Two qubits with ZZ coupling, and two modes with bond and transverse coupling

With Pauli matrices X, Y, Z and untruncated oscillators a and b, in units of a's quantum,
H = −0.5Z₁Z₂ + a†a + 0.5b†b + 0.6Z₁Z₂(a + a†) + 0.4(X₁ + X₂)(b + b†).
Bound the ground energy E from below, by sums of squares and by constraints on the ground state's moments.

Bounds are rounded outwards (lower ones down, upper ones up). Gaps and percentages come from the printed numbers, unless stated otherwise.

H is real and commutes with X₁X₂, Y₁Y₂(−1)^(b†b) and the relabelling (2 → 1, 1 → 2). A Ritz state with up to 16 quanta gives E ≤ −1.43310, which is S ≈ 0.933 below the uncoupled level at −0.500. Dropping the squares A†A with A = 0.6Z₁Z₂ + a and 0.5A†A with A = 0.8(X₁ + X₂) + b leaves −1 − 0.64X₁X₂ − 0.5Z₁Z₂, so E ≥ −2.1400, a gap of 0.76 S.

Any other squares A†A may be dropped too, if what remains acts on the qubits alone. Letting A combine a, a†, b, b† and qubit operators of the same symmetry gives −1.8043, closing 47% of that gap. Further terms in A, the best pair first, with the runners-up in brackets:
Y₁Y₂b and Y₁Y₂b†: −1.7367, 57% closed (in their place, the pair with Z₁Z₂b would reach about −1.7367 and that with (i(Y₁Z₂a + Z₁Y₂a)) −1.8043).

Pruned and rounded, such a certificate is H = R + Σ Qᵢⱼvᵢ†vⱼ, with Q positive semidefinite and given by its lower triangle:
v = (Z₁Z₂, a),
Q = [0.361; 0.6, 1].
v = (X₁ + X₂, i(Y₁Z₂ + Z₁Y₂), b, b†, Y₁Y₂b, Y₁Y₂b†),
Q = [0.169; 0.067, 0.169; 0.179, 0.021, 0.232; 0.021, 0.021, 0, 0.018; −0.021, −0.179, 0.018, 0, 0.232; −0.021, −0.021, 0, −0.018, 0, 0.018].
Expanding reproduces H's terms with oscillators, here up to adjoints and relabelling:
X₁b: 0.179 + 0.021 + 0.179 + 0.021 = 0.4
Z₁Z₂a: 0.6
a†a: 1
b†b: 0.232 + 0.018 + 0.232 + 0.018 = 0.5
iY₁Z₂b: −0.021 + 0.021 − 0.021 + 0.021 = 0
Y₁Y₂b†b: 2·0.018 − 2·0.018 = 0
What remains is R = −1.073 − 0.676X₁X₂ − 0.232(Y₁Y₂ + Z₁Z₂), whose lowest eigenvalue gives E ≥ −1.749. This short version closes 55% of the first gap.

Allowing every A that is linear in the oscillators is the same as minimizing ⟨H⟩ over moments of degree 2 with all ⟨A†A⟩ ≥ 0, and gives −1.4837. An eigenstate also has ⟨[H, O]⟩ = 0, which that optimum violates. Of the most violated cases, these four gain most, with shares from unrounded bounds:
[H, X₁b] = −0.4 − 0.4X₁X₂ − 0.5X₁b − iY₁Z₂b + 1.2i(Y₁Z₂ab + Y₁Z₂a†b) has the mean 0.16. Imposed alone, it closes 47% of what is left.
[H, iY₁Z₂b] = 0.4(Y₁Y₂ − Z₁Z₂) − X₁b − 0.5iY₁Z₂b + 1.2(X₁ab + X₁a†b) + 0.8(Y₁Y₂b² + Y₁Y₂b†b − Z₁Z₂b² − Z₁Z₂b†b) has the mean −0.096. Imposed alone, it closes under 1% of what is left.
[H, Y₁Y₂a] = 0.6X₁X₂ − Y₁Y₂a + 0.8i(Y₁Z₂ab + Y₁Z₂b†a + Z₁Y₂ab + Z₁Y₂b†a) has the mean −0.023. Imposed alone, it closes under 1% of what is left.
[H, Z₁Z₂a] = −0.6 − Z₁Z₂a − 0.8i(Y₁Z₂ab + Y₁Z₂b†a + Z₁Y₂ab + Z₁Y₂b†a) has the mean 0.023. Imposed alone, it closes under 1% of what is left.
A ground state has ⟨O†[H, O]⟩ ≥ 0 as well, since O cannot lower its energy. The cases that limit the fourth moments are
O = a²: ⟨1.2Z₁Z₂a†²a + 2a†²a²⟩ ≤ 0.
O = ab: ⟨0.4(X₁a†b†a + X₂a†b†a) + 0.6Z₁Z₂a†b†b + 1.5a†b†ab⟩ ≤ 0.
O = b²: ⟨0.8(X₁b†²b + X₂b†²b) + b†²b²⟩ ≤ 0.

In the table O runs over the products whose commutator fits the degree, and ⟨Oᵢ†[H, Oⱼ]⟩ is a positive matrix.
constraints | moments | lower bound | gap/S | time
degree 2: squares | 29 | −1.4837 | 0.054 | 20 ms
and [H, O] | 29 | −1.4445 | 0.012 | 20 ms
and O†[H, O] | 29 | −1.4444 | 0.012 | 50 ms
degree 4: squares alone | 119 | −1.4837 | 0.054 | 0.2 s
and O†[H, O] for O = a², ab, b² | 119 | −1.4435 | 0.011 | 60 ms
and [H, O] | 119 | −1.4355 | 0.0026 | 60 ms
and O†[H, O] | 119 | −1.43395* | 9.1e-4 | 0.1 s
*Proved, but the solver was too inaccurate to tell whether these constraints give more.
Squares of degree 4 alone gain nothing, as their quartic terms cannot cancel. The solver's residuals are bounded with the ground state's ‖aᵏψ‖ ≤ 0.6ᵏ and ‖bᵏψ‖ ≤ 1.6ᵏ, which follow from taking those powers for O. Maximizing ⟨H⟩ under the last row's constraints gives E ≤ −1.4241 with no trial state.

With ⟨H⟩ held below the Ritz bound, the sixth row encloses these moments of the equal mixture of ground states:
moment | first row's optimum (uncertified) | proved
⟨Z₁Z₂⟩ | 0.365 | [0.32, 0.36]
⟨X₁b⟩ | −1.332 | [−1.35, −1.26]
⟨Z₁Z₂a⟩ | −0.202 | [−0.20, −0.17]
⟨a²⟩ | 0.121 | [0.10, 0.12]
⟨a†a⟩ | 0.077 | [0.05, 0.08]
⟨b†b⟩ | 1.991 | [1.87, 2.06]